Bounds from concavity in the infinite-U Hubbard model on the strained honeycomb lattice at n = 1/3

Spin-½ electrons move on an infinite two-dimensional lattice with sites A and B in each cell, and the operators c are projected so that no site is doubly occupied. Each cell's bonds, with the far end's cell offset in brackets, are of two types:
  α (zigzag chains): B–A(1,0), B–A(0,1), with t = 1
  β (between chains): A–B, with t = 1.5
Each site has three bonds.

  H = −Σ_bonds t T_ij,

with T_ij = Σ_σ (c†_iσ c_jσ + h.c.) and n_i = n_i↑ + n_i↓. There are n = 1/3 electrons per site, or 2/3 per cell, and e is the ground-state energy per site. Let x = 1.5 be the hopping on the β bonds. What do energy bounds at other values of x prove about w = ⟨∂H/∂x⟩ per site, in any ground state at x = 1.5?

Bounds on e and w are rounded outwards (lower ones down, upper ones up). Gaps come from the printed numbers.

Here w = −0.5⟨T_ij on β bonds⟩, averaged over equivalent terms. The ground state at x = 1.5 is a trial state at any other x, so e(x) ≤ e(1.5) + (x − 1.5)w. A lower bound at a larger x therefore limits w from below, and one at a smaller x from above.

Lower bounds come from Anderson's argument. In a symmetry-averaged state equivalent terms have equal means, so one cell of H − μ Σ n_i has the same mean as any cluster operator h with the same total coefficient for each type of term. That mean is at least the lowest level of h over all particle numbers. All sites are equivalent. The coefficients are optimized on the sites A00 B00 A01 B01 A10, and then on A01 B01 A02 B02 B10 A11 B11 A12 B12 A21, there with T_ij and S_i·S_j allowed on further pairs (S_i the spin at i), in 7 s a point. Sites are named by position, so B10 is site B of cell (1,0). Upper bounds are from mean-field states or strips in matrix-product states of bond dimension up to 64. The gap between the two is given relative to the energy that the upper bound gains over uncorrelated sites, filled at random. These have energy 0.

At x = 1.5, with sites numbered from 1 as listed, the coefficients on five sites, at μ = −1.81, round to
  h = −1.24 T_23 − 0.76 T_25 − 0.87 T_12 − 0.63 T_34 + 0.38 n_1 + 1.56 n_2 + 0.99 n_3 + 0.38 n_4 + 0.31 n_5.
With 0, 1, 2, … electrons the lowest levels are about 0.00, −0.754, −0.754, −0.37, 0.68, 3.62. The proved minimum gives e ≥ [−0.7538 − 1.81 × 2/3]/2 ≥ −0.981.

At x = 3, the coefficients on five sites, at μ = −2.9, round to
  h = −1.38 T_23 − 0.62 T_25 − 1.66 T_12 − 1.34 T_34 + 0.97 n_1 + 2.06 n_2 + 1.6 n_3 + 0.91 n_4 + 0.26 n_5.
The levels are about 0.00, −0.933, −0.934, −0.46, 1.74, 5.80. The proved minimum gives e ≥ [−0.9336 − 2.9 × 2/3]/2 ≥ −1.434.

The table's other lower bounds, including all those on 10 sites, come from separate certificates that are not shown. Unless stated otherwise, what follows uses the better lower bound in each row.
x | lower bound, 5 sites | lower bound, 10 sites | upper bound | gap
0 | −0.667 | −0.590 | – | –
0.375 | −0.702 | −0.626 | – | –
0.75 | −0.780 | −0.693 | −0.607 | 14%
1.125 | −0.876 | −0.779 | – | –
1.5 | −0.981 | −0.878 | −0.780 | 13%
2.25 | −1.203 | −1.095 | – | –
3 | −1.434 | −1.326 | −1.237 | 7.2%
4.5 | −1.910 | −1.806 | – | –
6 | −2.395 | −2.296 | – | –

The chords from x = 1.5 are:
  to 0: w ≤ (−0.780 + 0.590)/1.5 ≤ −0.126
  to 0.375: w ≤ (−0.780 + 0.626)/1.125 ≤ −0.136
  to 0.75: w ≤ (−0.780 + 0.693)/0.75 ≤ −0.116
  to 1.125: w ≤ (−0.780 + 0.779)/0.375 ≤ −0.002
  to 2.25: w ≥ (−1.095 + 0.780)/0.75 ≥ −0.420
  to 3: w ≥ (−1.326 + 0.780)/1.5 ≥ −0.364
  to 4.5: w ≥ (−1.806 + 0.780)/3 ≥ −0.342
  to 6: w ≥ (−2.296 + 0.780)/4.5 ≥ −0.337
So −0.337 ≤ w ≤ −0.136, from x = 6 and 0.375. The trial state has −0.279 (uncertified). With five sites the range is −0.359 to −0.075. The short chord to 2.25 is not the best, and over so small a step the gap 0.098 amounts to 0.13 in w.

At x = 0.75 the best chords go to 3 and 0: w ≥ (−1.326 + 0.607)/2.25 ≥ −0.320 and w ≤ (−0.607 + 0.590)/0.75 ≤ −0.022, against −0.153 in the trial state.
At x = 3 the best chords go to 6 and 1.125: w ≥ (−2.296 + 1.237)/3 ≥ −0.353 and w ≤ (−1.237 + 0.779)/1.875 ≤ −0.244, against −0.318 in the trial state.
These two ranges overlap, so they do not prove that w changes at all. Concavity also fills in the table: e(1.875) is at least the average of −0.878 and −1.095, so at least −0.987, and at most −0.780 + 0.375 × (−0.136) ≤ −0.831.